Driven two-mode Jaynes–Cummings model: bounds on ⟨σz⟩

A doublet (σz = ±1, σ₊ = σ₋† = |↑⟩⟨↓|) couples to untruncated oscillators a and b. In units of a's quantum,
H = a†a + 2b†b + 0.5σz + 0.3(abσ₊ + a†b†σ₋) + 0.5(σ₊ + σ₋).
Enclose ⟨σz⟩ in the lowest of the states that H connects to |0,0,↓⟩ (no quanta in a, none in b).

Bounds are rounded outwards (lower ones down, upper ones up), and pivots are rounded down. Widths come from the printed numbers.

abσ₊ annihilates |0,0,↓⟩, and σ₊ and a†b†σ₋ alternately generate |0,0,↓⟩, |0,0,↑⟩, |1,1,↓⟩, |1,1,↑⟩, |2,2,↓⟩, …. In this chain d(n) = ⟨n|H|n⟩ and β(n) = ⟨n−1|H|n⟩², counting sites from 0.
|j,j,↓⟩: d(2j) = j + 2j − 0.5 = 3j − 0.5, β(2j) = 0.09j².
|j,j,↑⟩: d(2j+1) = j + 2j + 0.5 = 3j + 0.5, β(2j+1) = 0.25.
Thus d = −0.5, 0.5, 2.5, 3.5, 5.5, 6.5, 8.5, 9.5, … and β = 0, 0.25, 0.09, 0.25, 0.36, 0.25, 0.81, 0.25, ….

The lowest state is a trial state for H + εσz, whose lowest level therefore obeys E(ε) ≤ E(0) + ε⟨σz⟩. So E(0) is needed from above, and E(±ε) from below. The state ψ = (50, −21, 2) has Σψ² = 2945 and Σdψ² = −1250 + 220.5 + 10 = −1019.5, and the links subtract 2(1050√0.25 + 42√0.09) ≥ 1075.2, so ⟨H⟩ ≤ (−1019.5 − 1075.2)/2945 ≤ −0.7112. Its own value of σz, (−2500 + 441 − 4)/2945 ≈ −0.701, is no bound.

For ε = 0.05, d(2j) = 3j − 0.55 and d(2j+1) = 3j + 0.55. For any weight q > 0, a link can lower the energy by at most qψ(n)² + (β/q)ψ(n−1)², by a completed square. So H ≥ diag R, with R(n) = d(n) − q(n) − β(n+1)/q(n+1) and q(0) = 0. The weights q(2j) = 2.5j and q(2j+1) = 2.5 give
R(2j) = 3j − 0.55 − 2.5j − 0.1 = 0.5j − 0.65,
R(2j+1) = 3j + 0.55 − 2.5 − 0.036(j+1) = 2.964j − 1.986.
Beyond site 3, R(n) ≥ R(4) = 0.35 ≥ x = −0.7472, so there the pivots of H − x, eliminated inwards by p(n) = d(n) − x − β(n+1)/p(n+1), are at least q(n). From q(4) = 5, rounding down:
p(3): 4.2972 − 0.36/5 → 4.2252
p(2): 3.1972 − 0.25/4.2252 → 3.138
p(1): 1.2972 − 0.09/3.138 → 1.2685
p(0): 0.1972 − 0.25/1.2685 → 0.0001
All are positive, so E(0.05) ≥ −0.7472.

For ε = −0.05, d(2j) = 3j − 0.45 and d(2j+1) = 3j + 0.45. The same q gives R(2j) = 0.5j − 0.55 and R(2j+1) = 2.964j − 2.086. Beyond site 3, R(n) ≥ R(4) = 0.45 ≥ x = −0.6776, and from q(4) = 5:
p(3): 4.1276 − 0.36/5 → 4.0556
p(2): 3.2276 − 0.25/4.0556 → 3.1659
p(1): 1.1276 − 0.09/3.1659 → 1.0991
p(0): 0.2276 − 0.25/1.0991 → 0.0001
So E(−0.05) ≥ −0.6776.

Hence ⟨σz⟩ ≥ (−0.7472 + 0.7112)/0.05 = −0.72 and ⟨σz⟩ ≤ (−0.7112 + 0.6776)/0.05 = −0.672. With more digits in the energies:
last site kept | ε | lower | upper | width/range of σz
1 | ±0.1 | −0.79 | −0.59 | 0.10
1 | ±0.01 | −1.24 | −0.15 | 0.55
1 | ±0.001 | −6.1 | 4.7 | 5.4
3 | ±0.1 | −0.731 | −0.656 | 0.038
3 | ±0.01 | −0.7010 | −0.6933 | 0.0039
3 | ±0.001 | −0.6990 | −0.6953 | 0.0019
5 | ±0.1 | −0.731 | −0.656 | 0.038
5 | ±0.01 | −0.7009 | −0.6934 | 0.0038
5 | ±0.001 | −0.69754 | −0.69680 | 3.7e-4

The curvature −E″(0) ≈ 0.74 adds about 0.74|ε| to the width at small ε, while errors in the energies are divided by |ε|. From the row with last site 5 and ε = ±0.001, −0.69754 ≤ ⟨σz⟩ ≤ −0.69680.